Temple and Schur bounds for Cu₅ as a trigonal bipyramid without equatorial bonds

All 5 sites are Cu²⁺ (s = 1/2). H = Σ J Sᵢ·Sⱼ over 6 bonds (model values, cm⁻¹):
J = 100 on 1–4, 2–4, 2–5, 3–5
J = 40 on 1–5, 3–4
Bound E(S), the lowest energy of total spin S, and find the ground state's spin.

Bounds are rounded outwards (lower ones down, upper ones up), and the terms of Schur's sum are rounded up. Errors and differences come from the printed numbers.

With S(…) summing spins, H is H₀ = 100 S(1,2,3)·S(4,5) plus V = −60 S₁·S₅ − 60 S₃·S₄. If S(1,3), S(1,2,3) and S(4,5) have spins a, b and c, H₀ has Kambe's levels ε = −50 b(b+1) − 50 c(c+1) + 50 S(S+1). Piece by piece,
  −60 S₁·S₅ ≥ −60×(1/2)×(1/2) = −15
  −60 S₃·S₄ ≥ −60×(1/2)×(1/2) = −15
So V ≥ −15 − 15 = −30.

By Weyl, a sector's nth level is at least its nth ε − 30; ρ is this bound for n = 2. Its first Kambe state has ⟨H⟩ = η ≥ E, where each bond of V adds J × projection factors × the dot product of the groups it joins. V's squared elements w to other states follow from 6j symbols, and only nonzero ones are listed. Temple gives E ≥ η − Σw/(ρ − η) if η < ρ. The Schur complement gives E ≥ L if L < ρ and Σ w/(ε − 30 − L) ≤ η − L.

S = 1/2, 5 multiplets: (a, b, c) = (1, 3/2, 1) at ε = −250, (0, 1/2, 1) at −100, (1, 1/2, 1) at −100, (0, 1/2, 0) at 0, …
  η = −250 − 60×(1/3)×(1/2)×(−5/2) − 60×(1/3)×(1/2)×(−5/2) = −200, and ρ = −130.
  To (1, 1/2, 1) at −100: w = (−60 − 60)²×1/72 = 200
  To (0, 1/2, 0) at 0: w = (−60 − 60)²×1/8 = 1800
  Temple: E ≥ −200 − 2000/70 ≥ −228.58.
  Schur: L = −212.31 works, as 200/82.31 + 1800/182.31 ≤ 2.43 + 9.874 = 12.304 ≤ 12.31.

S = 3/2, 4 multiplets: (a, b, c) = (1, 3/2, 1) at ε = −100, (1, 3/2, 0) at 0, (0, 1/2, 1) at 50, (1, 1/2, 1) at 50.
  η = −100 − 60×(1/3)×(1/2)×(−1) − 60×(1/3)×(1/2)×(−1) = −80, and ρ = −30.
  To (1, 1/2, 1) at 50: w = (−60 − 60)²×5/144 = 500
  Temple: E ≥ −80 − 500/50 ≥ −90.00.
  Schur: L = −84.78 works, as 500/104.78 ≤ 4.772 ≤ 4.78.

Diagonalization certifies −209.059 ≤ E(1/2) ≤ −209.058. Errors from that upper end, relative to η − E ≈ −200 + 209.058 = 9.058, with Schur and Ritz keeping the lowest Kambe states exactly:
  Weyl: ≥ −280 (783%)
  Temple: ≥ −228.58 (216%)
  1 state: ≥ −212.31 (36%), ≤ −200 (100%)
  3 states: ≥ −210.33 (14%), ≤ −201.41 (84%)

For other spins Weyl gives E(5/2) ≥ 120 from (1, 3/2, 1). So S = 1/2 is lowest, by between −84.78 + 209.058 = 124.278 and −80 + 209.059 = 129.059 cm⁻¹.